Three qubits on a triangle with XX coupling, and one mode with rotating-wave coupling

With Pauli matrices X, Y, Z and an untruncated oscillator a, in units of a's quantum,
H = Z₁ + Z₂ + 2Z₃ + 0.25(X₁X₂ + X₁X₃ + X₂X₃) + a†a + [(X₂ − iY₂)a† + h.c.].
Bound the ground energy E from below, by sums of squares and by constraints on the ground state's moments.

Bounds are rounded outwards (lower ones down, upper ones up). Gaps and percentages come from the printed numbers.

H is real and commutes with Z₁Z₂Z₃(−1)^(a†a). A Ritz state with up to 4 quanta gives E ≤ −4.59836309, which is S ≈ 0.565 below the uncoupled level at −4.033. Dropping the square A†A with A = X₂ − iY₂ + a leaves −2 + Z₁ − Z₂ + 2Z₃ + 0.25(X₁X₂ + X₁X₃ + X₂X₃), so E ≥ −6.0331, a gap of 2.5 S.

Any other squares A†A may be dropped too, if what remains acts on the qubits alone. Letting A combine a, a† and qubit operators of the same symmetry gives −5.2123, closing 57% of that gap. Further terms in A, the best pair first, with the runners-up in brackets:
Z₂a and Z₂a†: −4.6005, 99.9% closed (in their place, the pair with Z₂Z₃a would reach about −4.6520 and that with Z₁Z₂Z₃a −4.7393).

Pruned and rounded, such a certificate is H = R + Σ Qᵢⱼvᵢ†vⱼ, with Q positive semidefinite and given by its lower triangle:
v = (X₂, iY₂, a, a†, Z₂a, Z₂a†),
Q = [0.56; −0.26, 0.56; 0.31, −0.31, 0.25; 0.19, 0.19, 0, 0.25; −0.31, 0.31, −0.24, 0, 0.25; 0.19, 0.19, 0, 0.24, 0, 0.25].
Expanding reproduces H's terms with oscillators, here up to adjoints:
X₂a: 0.31 + 0.19 + 0.31 + 0.19 = 1
iY₂a: 0.31 + 0.19 + 0.31 + 0.19 = 1
a†a: 0.25 + 0.25 + 0.25 + 0.25 = 1
Z₂a†a: −2·0.24 + 2·0.24 = 0
What remains is R = −1.62 + Z₁ + 2Z₃ + 0.25(X₁X₂ + X₁X₃ + X₂X₃), whose lowest eigenvalue gives E ≥ −4.67. This short version closes 95% of the first gap.

Allowing every A that is linear in the oscillator is the same as minimizing ⟨H⟩ over moments of degree 2 with all ⟨A†A⟩ ≥ 0, and gives −4.59836312. An eigenstate also has ⟨[H, O]⟩ = 0.
A ground state has ⟨O†[H, O]⟩ ≥ 0 as well, since O cannot lower its energy. One case limits the fourth moment:
O = a²: ⟨2X₂a†²a − 2iY₂a†²a + 2a†²a²⟩ ≤ 0.

In the table O runs over the products whose commutator fits the degree, and ⟨Oᵢ†[H, Oⱼ]⟩ is a positive matrix. A row keeps the bound from a subset of its constraints if that came out higher.
constraints | moments | lower bound | gap/S | time
degree 2: squares | 103 | −4.59836312 | 5.3e-8 | 40 ms
and [H, O] | 103 | −4.59836310* | 1.8e-8 | 50 ms
and O†[H, O] | 103 | −4.59836310* | 1.8e-8 | 0.4 s
degree 4: squares alone | 251 | −4.59836312 | 5.3e-8 | 0.1 s
and O†[H, O] for O = a² | 251 | −4.59836311* | 3.5e-8 | 0.2 s
and [H, O] | 251 | −4.59836310* | 1.8e-8 | 0.2 s
and O†[H, O] | 251 | −4.59836310* | 1.8e-8 | 4 s
*Proved, but the solver was too inaccurate to tell whether these constraints give more.
Squares of degree 4 alone gain nothing, as their quartic terms cannot cancel. The solver's residuals are bounded with the ground state's ‖aᵏψ‖ ≤ 2ᵏ, which follows from taking those powers for O. Maximizing ⟨H⟩ under the last row's constraints gives E ≤ −4.598337 with no trial state.

With ⟨H⟩ held below the Ritz bound, the sixth row encloses these moments of the equal mixture of ground states:
moment | first row's optimum (uncertified) | proved
⟨Z₁⟩ | −0.985 | [−0.9854, −0.9853]
⟨Z₂⟩ | −0.240 | [−0.2402, −0.2401]
⟨Z₃⟩ | −0.994 | [−0.9939, −0.9938]
⟨X₁X₂⟩ | −0.138 | [−0.1377, −0.1376]
⟨X₁X₃⟩ | −0.067 | [−0.0667, −0.0666]
⟨X₂X₃⟩ | −0.074 | [−0.0739, −0.0738]
⟨X₂a⟩ | −0.496 | [−0.4960, −0.4959]
⟨iY₂a⟩ | −0.472 | [−0.4721, −0.4720]
⟨a²⟩ | 0.024 | [0.0239, 0.0240]